A lower bound worked in full for HPO⁺, (3e, 3o)

The model geometry is Cs, with these bond lengths in Å: P–O 1.48; P–H 1.48. Angle: H–P–O 106°. H is the Coulomb Hamiltonian of 3 electrons in the 3 natural orbitals of a ²A′ CASSCF/def2-SVP solution, with 10 inner orbitals (9 a′, 1 a″) kept full.

Orbitals (Cs labels; main atomic weights):
1 (a″): π(P–O); O 2p 80%, P 3p 18%
2 (a′): on O; O 2p 81%
3 (a″): π*(P–O); P 3p 63%, O 2p 17%, non-valence 20%

With E_pq = Σ_σ a†_pσ a_qσ, and leaving out the constant energy of the nuclei and inner orbitals, H = Σ h_pq E_pq + ½ Σ (pq|rs)(E_pq E_rs − δ_qr E_ps). The integrals below, rounded to whole millihartrees (mEh), define this finite model, whose lower bounds say nothing about the continuum. Those not related to them by permutation symmetry are zero.
h₁₁ = −2097, h₂₂ = −2019, h₃₃ = −1388, h₁₃ = 358
(11|11) = 641, (22|22) = 643, (33|33) = 520, (11|22) = 579, (11|33) = 543, (22|33) = 499
(12|12) = 27, (13|13) = 165, (23|23) = 16
(11|13) = −180, (12|23) = −15, (13|22) = −173, (13|33) = −107

Enclose its lowest doublet energy E by a trial state and a certificate short enough to check.

Energy bounds are rounded outwards (lower ones down, upper ones up), and floors on eigenvalues and the certificate's constant are rounded down. Gaps come from the printed energies.

The determinant Φ with occupations |210⟩ has E₀ = 2h₁₁ + h₂₂ + (11|11) + 2(11|22) − (12|12) = −4441. These orthogonal functions have its spin:
E₃₁²Φ/2, with coupling to Φ (13|13) = 165, lies −2h₁₁ + 2h₃₃ − (11|11) + (33|33) − 2(11|22) + 2(22|33) + (12|12) − (23|23) = 1148 above it
E₂₁E₃₂Φ, with squared norm 2 and coupling to Φ −h₁₃ − (11|13) + 2(12|23) − (13|22) = −35
On Φ and these, H − E₀ has the lower triangle [0; 165, 1148; −35, −63, 989]. The coefficients 1, −0.14, 0.03 give E ≤ −4441 − 24.3799/1.0214 ≤ −4464.86. Full CI, which is numerically exact, gives E ≤ −4465.226, so the correlation energy E₀ − E is 24.226 mEh.

On 3 electrons, H is a sum over pairs of K = (h + h′)/2 + v, where h and h′ act on the pair's two electrons and v is their repulsion. A doublet has on average 1.5 singlet and 1.5 triplet pairs. Each costs at least K's lowest eigenvalue for its spin (the D condition). The normalized pair 11 has 2×(−2097)/2 + 641 = −1456.0, and 12 has (−2097 − 2019)/2 + 579 ± 27. Here are K's blocks, as rounded lower triangles, each with a floor on its eigenvalues that was proved by exact elimination.
Singlet 11, 13, 22, 33: [−1456.0; −1.4, −1034.5; 27.0, −21.2, −1376.0; 165.0, 101.8, 16.0, −868.0] ≥ −1504.2
Singlet 12, 23: [−1452.0; −9.0, −1188.5] ≥ −1452.4
Triplet 12, 23: [−1506.0; −21.0, −1220.5] ≥ −1507.6
Triplet 13: −1364.5
So E ≥ −1.5×1504.2 − 1.5×1507.6 = −4517.7, a gap of 217% of the correlation energy.

Holes give the Q condition. The full shell has the Fock elements F₁₁ = −2097 + 641 + 2×579 − 27 + 2×543 − 165 = 596, F₂₂ = −2019 + 643 + 2×579 − 27 + 2×499 − 16 = 737, F₃₃ = −1388 + 520 + 2×543 − 165 + 2×499 − 16 = 1035 and F₁₃ = −260, and the energy tr(h + F) = −3136. Its 3 holes have −F for h and the same repulsion, and form 1.5 singlet and 1.5 triplet pairs.
Singlet 11, 13, 22, 33: [45.0; −70.7, −107.5; 27.0, −21.2, −94.0; 165.0, 32.5, 16.0, −515.0] ≥ −565.8
Singlet 12, 23: [−60.5; −58.0, −371.0] ≥ −381.5
Triplet 12, 23: [−114.5; 28.0, −403.0] ≥ −405.7
Triplet 13: −437.5
So E ≥ −3136 − 1.5×565.8 − 1.5×437.5 ≥ −4641.0, a gap of 726%.

Subtracting squares first does better. Let γ_pq = ⟨E_pq⟩ and Γ_pq,rs = Σ_στ ⟨a†_pσ a†_qτ a_sτ a_rσ⟩ = Γ_qp,sr = Γ_rs,pq in a real state, so that ⟨H⟩ = Σ h_pq γ_pq + ½ Σ (pr|qs) Γ_pq,rs. ‖B‖² is ⟨B†B⟩ summed over any spin components, P†_pq = a†_p↑a†_q↓ + a†_q↑a†_p↓ (one term if p = q), and σ_pq = a†_p σ a_q with Pauli's matrices.
s₁ = ‖σ₁₃ − 0.14σ₃₁ + 0.05σ₂₂‖² = 0.0588γ₁₁ + 0.0075γ₂₂ + 3γ₃₃ − 2.0392Γ₁₃,₁₃ − 1.0196Γ₁₃,₃₁ − 0.0075Γ₂₂,₂₂ + 0.84Γ₁₁,₃₃ − 0.172Γ₁₂,₂₃ − 0.086Γ₁₂,₃₂
s₂ = ‖P†₁₃ − 0.3P†₁₁ − 0.04P†₃₃‖² = 2.0916 − 1.09γ₁₁ − 1.0016γ₃₃ + 0.68γ₁₃ + 0.045Γ₁₁,₁₁ + Γ₁₃,₁₃ + Γ₁₃,₃₁ + 0.0008Γ₃₃,₃₃ − 0.6Γ₁₁,₁₃ + 0.012Γ₁₁,₃₃ − 0.08Γ₁₃,₃₃
s₃ = ‖P†₂₂ + 0.28P†₁₁ + 0.04P†₃₃‖² = 1.08 − 0.0784γ₁₁ − γ₂₂ − 0.0016γ₃₃ + 0.0392Γ₁₁,₁₁ + 0.5Γ₂₂,₂₂ + 0.0008Γ₃₃,₃₃ + 0.28Γ₁₁,₂₂ + 0.0112Γ₁₁,₃₃ + 0.04Γ₂₂,₃₃
s₄ = ‖P†₁₂‖² = 2 − γ₁₁ − γ₂₂ + Γ₁₂,₁₂ + Γ₁₂,₂₁

In ⟨H⟩ − 182.2s₁ − 81s₂ − 83.6s₃ − 9.5s₄, these coefficients change:
constant: −2.0916×81 − 1.08×83.6 − 2×9.5 ≥ −278.71
γ₁₁: −2097 − 0.0588×182.2 + 1.09×81 + 0.0784×83.6 + 9.5 ≈ −2003.37
γ₂₂: −2019 − 0.0075×182.2 + 83.6 + 9.5 ≈ −1927.27
γ₃₃: −1388 − 3×182.2 + 1.0016×81 + 0.0016×83.6 ≈ −1853.34
γ₁₃: 716 − 0.68×81 = 660.92
Γ₁₁,₁₁: 320.5 − 0.045×81 − 0.0392×83.6 ≈ 313.58
Γ₁₂,₁₂: 579 − 9.5 = 569.5
Γ₁₂,₂₁: 27 − 9.5 = 17.5
Γ₁₃,₁₃: 543 + 2.0392×182.2 − 81 ≈ 833.54
Γ₁₃,₃₁: 165 + 1.0196×182.2 − 81 ≈ 269.77
Γ₂₂,₂₂: 321.5 + 0.0075×182.2 − 0.5×83.6 ≈ 281.07
Γ₃₃,₃₃: 260 − 0.0008×81 − 0.0008×83.6 ≈ 259.87
Γ₁₁,₁₃: −360 + 0.6×81 = −311.4
Γ₁₁,₂₂: 27 − 0.28×83.6 ≈ 3.59
Γ₁₁,₃₃: 165 − 0.84×182.2 − 0.012×81 − 0.0112×83.6 ≈ 10.04
Γ₁₂,₂₃: −30 + 0.172×182.2 ≈ 1.34
Γ₁₂,₃₂: −346 + 0.086×182.2 ≈ −330.33
Γ₁₃,₃₃: −214 + 0.08×81 = −207.52
Γ₂₂,₃₃: 16 − 0.04×83.6 ≈ 12.66
Sharing each, unrounded, among its equal moments gives new integrals, and a new K.
Singlet 11, 13, 22, 33: [−1376.21; 13.48, −825.04; 3.59, −21.21, −1365.13; 10.04, 86.93, 12.66, −1333.60] ≥ −1378.56
Singlet 12, 23: [−1378.32; 0.73, −1375.30] ≥ −1378.49
Triplet 12, 23: [−1413.32; 0.60, −1407.30] ≥ −1413.38
Triplet 13: at least −1364.59
So E ≥ −278.71 − 1.5×1378.56 − 1.5×1413.38 = −4466.62, a gap of 5.8%, and with the short trial state −4466.62 ≤ E ≤ −4464.86.

What each square buys, with the weights optimized afresh each time:
square | E ≥ with those up to it | E ≥ with all but it
s₁ | −4489.8 | −4486.0
s₂ | −4479.0 | −4479.2
s₃ | −4475.3 | −4478.6
s₄ | −4466.6 | −4475.3

A semidefinite program over all squares of aa, a†a† and a†a (DQG) certifies −4465.584 (a gap of 1.5%, in 0.02 s). Adding T1 and T2′, the sums of two squares of cubic operators whose three-electron terms cancel, gives −4465.227 (exact but for rounding).